Building a superpotential for an ion with a frozen exponential core, one function at a time

In the continuum in three dimensions, H = −½∇² + V(r) in atomic units, with V(r) = −6/r − 2(1/r + 1)e^(−2r). Bound the lowest level E with ℓ = 2 and with ℓ = 4 by factorizing H. Errors are relative to the binding energy.

Bounds are rounded outwards (lower ones down, upper ones up). Errors come from the printed numbers, unless stated otherwise; those marked "under" are worst cases, rounded up.

For ℓ = 2 and any φ(r), let A = d/dr − 3/r + φ. On reduced radial functions H = ½A†A + L, where L = V + ½(φ′ + 6φ/r − φ²), so E ≥ inf L (Barta), as A†A ≥ 0. If the solution of Au = 0 has a finite norm and energy, it gives the upper bound ⟨L⟩. Maximizing inf L is a convex problem. Of 27 candidate terms, each step adds the one that does best and can be rounded and proved in interval arithmetic, with near ties going to the shorter formula. A few of the others, picked by rank, are compared with it, using unrounded and uncertified optima. The tables give each step's bounds, L at a few radii, and the time to round and prove the lower bound. Errors are measured from the middle of the node count's interval.

1. Alone, 1/(5 + r) leaves an error of 5.0%. Using e^(−0.2r) instead would make it 1.4 times as large, and using 1/√r instead would make it 4.2 times as large. With φ = 15/(5 + r), L = −6/r + 45/(r(5 + r)) − 120/(5 + r)² − 2e^(−2r)/r − 2e^(−2r) ≥ −2.41, tightest at r ≈ 1.3. Here u = r³ (5 + r)⁻¹⁵.
2. Adding r/√(25 + r²) removes 94% of the error. That gain would be 94% as large with r/(25 + r²), 86% with e^(−0.2r) and under 1% with 1/r. With φ = 13.47/(5 + r) + 0.97r/√(25 + r²), L = −6/r + 3.395/√(25 + r²) + 40.41/(r(5 + r)) − 0.47045r²/(25 + r²) − 13.0659r/((5 + r)√(25 + r²)) − 97.45545/(5 + r)² − 0.485r²/(25 + r²)^(3/2) − 2e^(−2r)/r − 2e^(−2r) ≥ −2.302, tightest at r ≈ 1.6. Here u = r³ (5 + r)^(−13.47) exp(−0.97√(25 + r²)).
3. Adding r/√(4 + r²) removes 75% of the error. That gain would be 99.5% as large with r e^(−0.2r), 77% with a constant and 36% with 1/r. With φ = 13.58/(5 + r) + 1.4r/√(25 + r²) − 0.225r/√(4 + r²), φ′ = −13.58/(5 + r)² + 35/(25 + r²)^(3/2) − 0.9/(4 + r²)^(3/2) and L ≥ −2.2971, tightest at r ≈ 0.82 and 2.1.
4. Adding a constant removes 91% of the error. That gain would be 99% as large with r e^(−r). With φ = 2.5/(5 + r) + 0.325r/√(25 + r²) − 0.5095r/√(4 + r²) + 2.18372, φ′ = −2.5/(5 + r)² + 8.125/(25 + r²)^(3/2) − 2.038/(4 + r²)^(3/2) and L ≥ −2.29559, tightest at r ≈ 0.69, 1.5 and 3.1.
5. Adding r/(0.25 + r²) removes 82% of the error. That gain would be 67% as large with r/√(0.25 + r²). With φ = 2.3/(5 + r) + 0.299r/√(25 + r²) − 0.4977r/√(4 + r²) + 2.20904 + 0.009527r/(0.25 + r²), φ′ = −2.3/(5 + r)² + 7.475/(25 + r²)^(3/2) − 1.9908/(4 + r²)^(3/2) − 0.038108(1 + 2r)(2r − 1)/(1 + 4r²)² and L ≥ −2.295464, tightest at r ≈ 0.71, 1.5 and 2.8.

A validated node count gives −2.29543672 < E < −2.29543671.
step | lower | error | upper | error | L(0.4) | L(0.91) | L(1.4) | L(2.1) | L(3) | time
1 | −2.41 | 5.0% | −2.281 | 0.63% | −1.43 | −2.34 | −2.40 | −2.26 | −2.01 | 20 ms
2 | −2.302 | 0.29% | −2.29528 | 0.0068% | −2.2988 | −2.2959 | −2.3010 | −2.2949 | −2.2502 | 80 ms
3 | −2.2971 | 0.072% | −2.2954314 | 0.00023% | −2.2593 | −2.2969 | −2.2958 | −2.2971 | −2.2912 | 0.2 s
4 | −2.29559 | 0.0067% | −2.295436651 | 2.8×10⁻⁶% | −2.29032 | −2.29547 | −2.29557 | −2.29550 | −2.29557 | 0.3 s
5 | −2.295464 | 0.0012% | −2.295436715 | under 3×10⁻⁷% | −2.294889 | −2.295433 | −2.295463 | −2.295434 | −2.295448 | 0.4 s

Refitting without one term multiplies the final unrounded error by 64 (1/(5 + r)), 65 (r/√(25 + r²)), 80 (r/√(4 + r²)), 54 (a constant) and 5.4 (r/(0.25 + r²)). At step 5 the dual optimum (uncertified), the lowest-energy distribution that these terms can't rule out, puts probabilities 0.0012, 0.2195, 0.6364 and 0.1429 at r ≈ 0.1845, 0.7261, 1.485 and 2.718. Its ⟨r⟩ ≈ 1.49 and ⟨V⟩ ≈ −5.11 compare with the true 1.49 and −5.11.

For ℓ = 4, L = V + ½(φ′ + 10φ/r − φ²).

1. Alone, e^(−0.05r) leaves an error of 5.4%. Using 1/(20 + r) instead would make it about the same, and using 1/√r instead would make it 1.9 times as large. With φ = 1.6e^(−0.05r), L = −6/r + 8e^(−0.05r)/r − 0.04e^(−0.05r) − 1.28e^(−0.1r) − 2e^(−2r)/r − 2e^(−2r) ≥ −0.763, tightest at r ≈ 4.7.
2. Adding r e^(−0.5r) removes 92% of the error. That gain would be 91% as large with r/(4 + r²). With φ = 1.79e^(−0.05r) − 0.467r e^(−0.5r), L = −6/r + 8.95e^(−0.05r)/r − 0.04475e^(−0.05r) − 1.60205e^(−0.1r) − 2.5685e^(−0.5r) + 0.11675r e^(−0.5r) + 0.83593r e^(−0.55r) − 0.1090445r²e^(−r) − 2e^(−2r)/r − 2e^(−2r) ≥ −0.7269, tightest at r ≈ 2.7 and 5.2.
3. Adding 1/(20 + r) removes 63% of the error. That gain would be 42% as large with r/√(400 + r²). With φ = −1.4e^(−0.05r) − 0.29r e^(−0.5r) + 60.42/(20 + r), φ′ = 0.07e^(−0.05r) + 0.145(r − 2)e^(−0.5r) − 60.42/(20 + r)² and L ≥ −0.725, tightest at r ≈ 2.9 and 5.3.

A validated node count gives −0.7238657 < E < −0.7238656.
step | lower | error | upper | error | L(2) | L(3.1) | L(4.4) | L(5.9) | L(9) | time
1 | −0.763 | 5.4% | u ∉ L² | – | −0.520 | −0.704 | −0.761 | −0.747 | −0.646 | 20 ms
2 | −0.7269 | 0.42% | u ∉ L² | – | −0.7195 | −0.7261 | −0.7258 | −0.7255 | −0.6771 | 80 ms
3 | −0.725 | 0.16% | −0.723830 | 0.0049% | −0.7218 | −0.7248 | −0.7245 | −0.7245 | −0.7041 | 0.1 s

At step 3 the dual optimum (uncertified), the lowest-energy distribution that these terms can't rule out, puts probabilities 0.0023, 0.3031 and 0.6946 at r ≈ 0.493, 2.80 and 5.38. Its ⟨r⟩ ≈ 4.59 and ⟨V⟩ ≈ −1.46 compare with the true 4.53 and −1.46.

These factorizations alone put the excitation energy between 1.5704 and 1.5717.